The best order of 4 unequal parallel dipoles in a quartic well

4 classical particles move on the x axis: 2 of kind A (moment q = 3, trap energy 0.75x⁴) and 2 of kind B (moment q = 4, trap energy x⁴). A pair at distance r adds qq′/r³. Find the order in the ground state, and enclose its energy E₀.

Bounds, including the cost of other orders, are rounded outwards (lower ones down, upper ones up), and the closest rival's energy down and its slack up. Percentages come from the printed bounds.

In a fixed order each pair energy is convex in x′ − x, so it lies above its tangent at trial positions, a constant force 3qq′/r⁴. The particles then decouple. With G the net force on one from the others, minimizing qx⁴/4 − Gx gives E ≥ E_trial − Σ [qx⁴/4 − Gx + ¾(G⁴/q)^(1/3)] for that whole order. Take ABBA at −1.84, −0.64, 0.64, 1.84. For each later particle, a row gives the distance, the pair energy and the force on that particle.
A₁ | 1.2, 6.944, 17.361 | 2.48, 0.787, 0.952 | 3.68, 0.181, 0.147
B₂ | 1.28, 7.629, 17.881 | 2.48, 0.787, 0.952
B₃ | 1.2, 6.944, 17.361
particle | G | qx³ | slack
A₁ | −18.46 | −18.689 | 0.00086
B₂ | −1.472 | −1.049 | 0.017
B₃ | 1.472 | 1.049 | 0.017
A₄ | 18.46 | 18.689 | 0.00086
The rows' pair energies sum to 7.912 + 8.416 + 6.944, and the trap adds 17.529. The minimum for ABBA is therefore in [40.765, 40.802].

trial for ABBA | lower | upper | gap/E₀
equal spacing 1.2 from −1.8, matched to the equilibrium | 36.6 | 41.1 | 11%
equilibrium rounded to 0.1 | 36.6 | 41.1 | 11%
equilibrium rounded to 0.01 | 40.765 | 40.802 | 0.091%
equilibrium rounded to 0.001 | 40.800113 | 40.800182 | 0.00017%

The closest rival, ABAB, taken at −1.9, −0.7, 0.5, 1.7, has the unbalanced forces 2.188, −0.075, 0.439, −0.63, so it can't go below its energy less its slack, 41.312 − 0.117 = 41.195. Certifying all 4 orders (up to reflection) at their equilibria, in interval arithmetic, took under 0.01 s.
rank | order | spacings | E, at least
1 | ABBA | 1.20, 1.28, 1.20 | 40.800175
2 | ABAB | 1.19, 1.19, 1.19 | 41.263
3 | AABB | 1.11, 1.19, 1.26 | 41.368
4 | BAAB | 1.17, 1.11, 1.17 | 41.82
The first equilibrium's energy is at most 40.800176. So 40.800175 ≤ E₀ ≤ 40.800176, and the ground state is ABBA. Any inequivalent order costs at least 0.46 more, about 1.1% of E₀.